Is there a gap in a four-state chain with the moves 01 ↔ 10, 02 ↔ 11 and 03 ↔ 12?

Each site of an infinite chain has the states |0⟩, |1⟩, |2⟩, |3⟩, and H = Σhᵢ, where hᵢ acts on 2 consecutive sites as P₁ + 3P₂ + P₃ + P₄, with orthogonal projectors on
P₁: 2|01⟩ − |10⟩
P₂: |02⟩ − |11⟩
P₃: |03⟩ − 2|12⟩
P₄: the span of |22⟩, |30⟩, |32⟩
Bound Δ, the infimum of the positive spectrum over all finite defects and domain walls between zero-energy states.

All bounds are rounded outwards (lower ones down, upper ones up). The percentage width comes from the printed bounds, as does the percentage after “at least”, which is rounded down.

The moves conserve the count N(1) + 2N(2) + 3N(3). Up to period 3, the repeating patterns on which no term acts are 0, 3, 13 and 133.

Upper bounds. H maps a finite defect in such patterns only to other shapes and positions of it, and any positive level among these is at least Δ (z is the Bloch phase per step, tried at ±1). A search of hundreds of defects for low levels gave these examples:
- …333 0 333… and …333 12 333… form a closed class, which stays in place. On it 5H = [[6,−2], [−2,4]]. Here the lowest level is (5 − √5)/5 ≤ 0.5528.
- …000 1 000… only hops, in steps of 1. On it 5H = 5 − 2z − 2z⁻¹. At z = 1 this is 1/5.
- …333 01 333…, …333 10 333…, …333 112 333… and …333 022 333… form a closed class, which stays in place. On it 10H = [[18,−4,0,0], [−4,4,−4,0], [0,−4,23,−15], [0,0,−15,35]]. Here the lowest level is at most 0.1890, a root of 25x⁴ − 200x³ + 474x² − 379x + 56.
- …000 333… reaches more than 1000 shapes. Keeping 3, 10, 40, 200, 1000 of them, always adding the narrowest neighbour (widths up to 3, 4, 5, 7, 8), and minimizing ⟨H²⟩/⟨H⟩, which ignores zero modes, gives Δ ≤ 0.126, 0.0864, 0.0841, 0.0837, 0.0837.

On 3 sites, h₁+h₂ splits the strings on which it acts into connected classes. Those with the lowest nonzero levels are:
001 010 100: [[4,−2,0], [−2,5,−2], [0,−2,1]]/5, eigenvalues 0, 3/5, 7/5
002 011 020 101 110: [[15,−15,0,0,0], [−15,23,0,−4,0], [0,0,15,0,−15], [0,−4,0,10,−4], [0,0,−15,−4,17]]/10, characteristic polynomial x(50x⁴ − 400x³ + 1017x² − 852x + 171), eigenvalues 0, 0.290, 1.07, 3.14, 3.50
003 012 021 102 111: [[2,−4,0,0,0], [−4,16,0,−4,0], [0,0,15,0,−15], [0,−4,0,17,−15], [0,0,−15,−15,30]]/10, characteristic polynomial x(100x⁴ − 800x³ + 1881x² − 1446x + 153), eigenvalues 0, 0.125, 1.38, 1.95, 4.55
013 022 103 112: [[8,0,−4,0], [0,25,0,−15], [−4,0,4,−4], [0,−15,−4,23]]/10, characteristic polynomial 50x⁴ − 300x³ + 463x² − 222x + 12, eigenvalues 0.0617, 0.859, 1.15, 3.93
030 120 (and 1 more with this spectrum): [[6,−2], [−2,4]]/5, characteristic polynomial 5x² − 10x + 4, eigenvalues (5 − √5)/5, (5 + √5)/5
031 121 (and 3 more with this spectrum): [[1,−2], [−2,4]]/5, eigenvalues 0, 1
301 310: [[9,−2], [−2,1]]/5, characteristic polynomial 5x² − 10x + 1, eigenvalues (5 − 2√5)/5, (5 + 2√5)/5
302 311: [[5,−3], [−3,3]]/2, characteristic polynomial 2x² − 8x + 3, eigenvalues (4 − √10)/2, (4 + √10)/2

Lower bounds. Let εₘ be the least nonzero level of m consecutive terms with open ends. Terms more than 1 apart commute, so their products are ≥ 0, and ‖h‖ ≤ 3. Squaring the block and adding its translates, as Knabe did, then gives Δ ≥ (mεₘ − 3)/(m − 1), which no length below makes positive. More flexibly, a semidefinite program makes Σᵢⱼhᵢhⱼ/(m − |i − j|) − γΣhᵢ/m + Y⊗1 − 1⊗Y ≥ 0 on the block, where Y acts on the excited states of m − 1 terms, within each class of strings that they connect. Over all translates Y cancels and only distant products are missing, so H² ≥ γH and Δ ≥ γ.
m | largest matrix | εₘ ≥ | in the class of | unknowns in Y | γ | seconds
2 | 5 | 0.0616 | 013 | 6 | fails (≈ −0.68) | 0.04
3 | 14 | 0.00305 | 0013 | 69 | fails (≈ −0.13) | 0.1
4 | 40 | 0.00305 | 00133 | 599 | 0.0103 | 2
5 | 118 | 0.00305 | 001331 | 4712 | 0.0811 | 41

What mattered at m = 4. Each version of that inequality is limited by a worst block state (uncertified), whose products at distance 0, 1, … add up to about the best γ, in units of its energy. With Y = 0 it has 5, 28, 49, 18% of its energy on successive terms (averaged over degenerate states), whereas Y forces equal shares.
version | % of its energy in the leading parts of h | products by distance | γ
Y = 0 | P₂: 42, P₄: 34, P₃: 21, P₁: 3 | 1.833, −2.516, 0.235, ≈0 | none
no products beyond distance 1 | P₁: 53, P₂: 21, P₃: 14, P₄: 12 | 1.414, −1.661 | none
full | P₁: 40, P₃: 27, P₄: 21, P₂: 12 | 1.2426, −1.3087, 0.0711, 0.0053 | 0.0103

So 0.0811 ≤ Δ ≤ 0.0837, a width of 3.1% of the upper bound. The level ε₅ ≤ 0.00306, with 12, 29, 43, 16, ≈0% of its energy on successive terms (averaged over its degenerate states), lies at least 96% below Δ: the ends put it inside the bulk gap.